Consistent marginals for the spin-1 Heisenberg chain with a three-spin term

Each site n ∈ ℤ has a spin Sₙ of length 1 (ħ = 1), and

H = Σₙ [−Sₙ·Sₙ₊₁ + 0.5 (SˣₙSᶻₙ₊₁Sˣₙ₊₂ + SʸₙSᶻₙ₊₁Sʸₙ₊₂)].

Bound the ground-state energy per site, e, by requiring a cluster's density matrix to look translation invariant.

Gaps and percentages come from the printed, rounded numbers.

On S₁S₂S₃, sharing each term equally among its copies gives

K = −(1/2) (S₁·S₂ + S₂·S₃) + (1/2) (Sˣ₁Sᶻ₂Sˣ₃ + Sʸ₁Sᶻ₂Sʸ₃),

whose translates add up to H. The lowest sectors of K begin at −(1 + √3)/2 ≈ −1.36603 for total Sᶻ = −2 (3 states), −1.352 for −1 (6) and −1.066 for 0 (7). So e ≥ −1.3661 (bounds are verified and rounded outwards). Averaged over translations, the true state has the same reduced density matrix (marginal) on S₁S₂ and S₂S₃, and minimizing ⟨K⟩ under that condition raises the bound to −4/3. To see what matters, each row below requires one more operator to have the same mean on all its copies in the cluster. Each was picked for its gain and simplicity, from up to 13 tried at that step.

operator | copies' means in the previous optimal density matrix | e ≥ | part of the full gain so far
Sᶻₙ | −0.61, −0.79, −0.61 | −4/3 | 100%

The multipliers of these conditions add terms that cancel between translates. Rounded, they give the certificate

K′ = −0.5 S₁·S₂ − 0.5 S₂·S₃ + 0.5 (Sˣ₁Sᶻ₂Sˣ₃ + Sʸ₁Sᶻ₂Sʸ₃) + (1/6) Sᶻ₁ − (1/3) Sᶻ₂ + (1/6) Sᶻ₃.

On |0, −1, −1⟩, |−1, 0, −1⟩, |−1, −1, 0⟩ the matrix is [[−1/3, −0.5, −0.5], [−0.5, −1/3, −0.5], [−0.5, −0.5, −1/3]]. The lowest sectors of K′ begin at −4/3 for total Sᶻ = −2, −1.285 for −1, −1 for 0, −1.079 for 1 and −7/6 for 2. So e ≥ −4/3.

On S₁…S₄, equal shares give −1.3049, and equal marginals on S₁S₂S₃ and S₂S₃S₄ give −1.2906.

operator | copies' means in the previous optimal density matrix | e ≥ | part of the full gain so far
(Sᶻₙ)² | 0.53, 0.64, 0.64, 0.53 | −1.2911 | 97%
Sᶻₙ | −0.492, −0.508, −0.508, −0.492 | −1.2907 | 99%

Rounded, the multipliers of these conditions give

K″ = −0.3 S₁·S₂ − 0.4 S₂·S₃ − 0.3 S₃·S₄ + 0.25 (Sˣ₁Sᶻ₂Sˣ₃ + Sʸ₁Sᶻ₂Sʸ₃) + 0.25 (Sˣ₂Sᶻ₃Sˣ₄ + Sʸ₂Sᶻ₃Sʸ₄) − 0.1 (Sᶻ₁)² + 0.1 (Sᶻ₂)² + 0.1 (Sᶻ₃)² − 0.1 (Sᶻ₄)².

The multiplier of Sᶻₙ rounds to zero. The lowest sectors of K″ begin at −1.259 for total Sᶻ = −3, −1.2914 for −2 and −1.220 for −1. So e ≥ −1.2914. The last row's −1.2907 uses the multipliers before rounding, and the full −1.2906 uses all the conditions, in separate certificates.

Matrix-product states of bond dimension χ give e ≤ −1.223 (χ = 2), −1.227 (χ = 4) and −1.228 (χ = 8 to 32). The best product state found has −1.1925, so the correlation energy is about 0.0355. The table's three lower bounds impose no condition, equal means for the terms of H, and equal marginals. The gap from the third to −1.228 is given relative to the correlation energy.

cluster | states | no condition | terms of H | marginals | gap | time
S₁S₂S₃ | 27 | −1.3661 | −1.3661 | −4/3 | 297% | 0.06 s
S₁…S₄ | 81 | −1.3049 | −1.3046 | −1.2906 | 176% | 0.1 s
S₁…S₅ | 243 | −1.276 | −1.272 | −1.270 | 118% | 0.3 s

Hence −1.270 ≤ e ≤ −1.228. The lower bound comes from the marginals on S₁…S₅, by a separate certificate that is not printed. On S₁…S₅, operators outside H close 5% of the gap left at −1.272.

uncertified mean | optimum on 3 spins | on 5 | trial state
Sₙ·Sₙ₊₁ | 1.000 | 0.998 | 0.992
SˣₙSᶻₙ₊₁Sˣₙ₊₂ + SʸₙSᶻₙ₊₁Sʸₙ₊₂ | −0.667 | −0.544 | −0.473
Sᶻₙ | −0.667 | −0.600 | −0.567

The optimum has entropy under 0.01 bits on S₁S₂S₃ but 0.92 on S₁S₂, a drop that no translation-invariant state can have. On S₁…S₅ the drop is 1.1 bits.

With coefficient g on O = SˣₙSᶻₙ₊₁Sˣₙ₊₂ + SʸₙSᶻₙ₊₁Sʸₙ₊₂, equal marginals within S₁…S₅ and freshly optimized trial states with χ ≤ 16 give:

g | e ≥ | e ≤ | product state | gap | ⟨O⟩ at the optimum | in the trial state
0.25 | −1.135 | −1.111 | −1.096 | 160% | −0.540 | −0.463
0.5 | −1.270 | −1.228 | −1.1925 | 118% | −0.544 | −0.473
0.75 | −1.407 | −1.347 | −1.289 | 103% | −0.548 | −0.478
1 | −1.544 | −1.467 | −1.385 | 94% | −0.551 | −0.482
1.5 | −1.820 | −1.710 | −1.577 | 83% | −0.555 | −0.487